Temple and Lehmann bounds for a power plus a logarithm in the g wave

In the continuum in three dimensions, H = −∇² + V(r) (ħ = 1, mass ½), with V(r) = √r + 15 ln r. Bound the lowest level E with ℓ = 4, using N-term polynomials in r times r⁵ e^(−3r) or in r² times r⁵ e^(−0.7r²) as reduced radial functions. Errors are relative to the kinetic energy.

Bounds are rounded outwards (lower ones down, upper ones up), and Temple's parameter ρ is rounded down. Errors and the gap come from the printed numbers.

Temple's bound, E ≥ ⟨H⟩ − σ²/(ρ − ⟨H⟩) with σ² = ⟨H²⟩ − ⟨H⟩², follows from (H − E)(H − ρ) ≥ 0. It needs a ρ above ⟨H⟩ and no higher than the rest of this sector's spectrum. Interval arithmetic shows V + 20/r² ≥ 27.773 + 1.73224656/sinh²(0.36r) − 22.549104 sech²(0.36r). That Pöschl–Teller potential, a constant plus α²s(s − 1)/sinh²(αr) − α²b(b + 1) sech²(αr) with α = 0.36, s = 4.19 and b = 12.7, adds −α²(b − s − 2n)² to that constant for n nodes. It therefore has its second level at 27.773 − (0.36·6.51)² ≈ 22.281, so take ρ = 22.2. For reference, node counting gives 18.52937627 < E < 18.52937628, with a kinetic energy near 7.84. The tables give the N-term Ritz upper bound, that state's variance and Temple bound, and Lehmann's lower bound. Brackets give errors from the middle of the node count's interval.

For u = r⁵ e^(−3r), Hu/u = 30/r − 9 + √r + 15 ln r. ⟨1/r⟩ = 3/5 = 0.6, ⟨√r⟩ = 323323√6 √π/1048576 ≈ 1.33871 and ⟨ln r⟩ ≈ 0.559993, so ⟨H⟩ ≈ 18.73861. The square is 900/r² − 540/r + 60/√r + 81 − 18√r + r + 225 ln²(r) + 900 ln(r)/r − 270 ln r + 30√r ln r, so ⟨H²⟩ ≈ 360.00000 − 324.00000 + 45.89871 + 81.00000 − 24.09682 + 1.83333 + 91.97069 + 248.39628 − 151.19814 + 24.35705 ≈ 354.1611 and σ² ≈ 3.0256. Temple subtracts 3.0256/3.4614 ≈ 0.8741.
With u normalized and ru added, the matrices of 1, H and H² are S ≈ [[1, 1.83333], [1.83333, 3.66667]], H ≈ [[18.7386, 33.9657], [33.9657, 68.7285]] and G ≈ [[354.161, 629.474], [629.474, 1291.35]]. From the unrounded entries, Ritz's equation is λ² − 42.2049λ + 439.231 ≈ 0. Lehmann's bound, the best Temple bound in the span, is the root below ρ of det(G − ρH − λ(H − ρS)), here λ² − 55.5049λ + 684.598 ≈ 0.
N | Ritz | its σ² | its Temple bound | Lehmann
1 | 18.74 (2.7%) | 3.03 | 17.86 (8.5%) | 17.86 (8.5%)
2 | 18.64 (1.4%) | 1.07 | 18.33 (2.5%) | 18.500 (0.37%)
3 | 18.5329 (0.045%) | 0.0760 | 18.512 (0.22%) | 18.518 (0.15%)
4 | 18.5327 (0.042%) | 0.0922 | 18.507 (0.29%) | 18.5231 (0.080%)
6 | 18.529396 (0.00025%) | 0.00120 | 18.52906 (0.0040%) | 18.52919 (0.0024%)
8 | 18.52937833 (0.000026%) | 0.0000675 | 18.529359 (0.00022%) | 18.5293668 (0.00012%)
At N = 8 (0.2 s), the Ritz state's innermost 1% of probability carries 51% of σ², and its outermost 1% carries 29%. The node count's ρ = 22.39 would take Lehmann's bound to 18.5293689 (0.000094%).

For u = r⁵ e^(−0.7r²), Hu/u = 15.4 + √r − 1.96r² + 15 ln r. ⟨√r⟩ ≈ 1.38373174, ⟨r²⟩ = 55/14 ≈ 3.92857143 and ⟨ln r⟩ ≈ 0.637310456, so ⟨H⟩ ≈ 18.6433886. The square is 237.16 + 30.8√r + r − 60.368r² − 3.92r^(5/2) + 3.8416r⁴ + 225 ln²(r) + 462 ln r + 30√r ln r − 58.8r² ln r, so ⟨H²⟩ ≈ 237.16000 + 42.61894 + 1.93758 − 237.16000 − 22.27808 + 70.07000 + 102.60005 + 294.43743 + 27.46551 − 168.21872 ≈ 348.6327 and σ² ≈ 1.0568. Temple subtracts 1.0568/3.5566 ≈ 0.2971.
Adding r²u gives S ≈ [[1, 3.92857], [3.92857, 18.2398]], H ≈ [[18.6434, 73.3461], [73.3461, 352.775]] and G ≈ [[348.633, 1373.82], [1373.82, 6891.52]]. From the unrounded entries, Ritz's equation is λ² − 41.5290λ + 426.662 ≈ 0. Lehmann's is λ² − 45.4610λ + 497.453 ≈ 0.
N | Ritz | its σ² | its Temple bound | Lehmann
1 | 18.644 (1.5%) | 1.06 | 18.34 (2.4%) | 18.34 (2.4%)
2 | 18.643 (1.4%) | 1.06 | 18.34 (2.4%) | 18.34 (2.4%)
3 | 18.543 (0.17%) | 0.250 | 18.474 (0.71%) | 18.491 (0.49%)
4 | 18.5393 (0.13%) | 0.197 | 18.485 (0.57%) | 18.492 (0.48%)
6 | 18.5310 (0.021%) | 0.0497 | 18.517 (0.16%) | 18.519 (0.13%)
8 | 18.52974 (0.0046%) | 0.0160 | 18.5253 (0.052%) | 18.5257 (0.047%)
At N = 8 (1.1 s), the Ritz state's innermost 1% of probability carries 54% of σ², and its outermost 1% carries 8%.

With ρ = 22.2, the tables give at best 18.5293668 ≤ E ≤ 18.52937833, a gap of 0.00015%.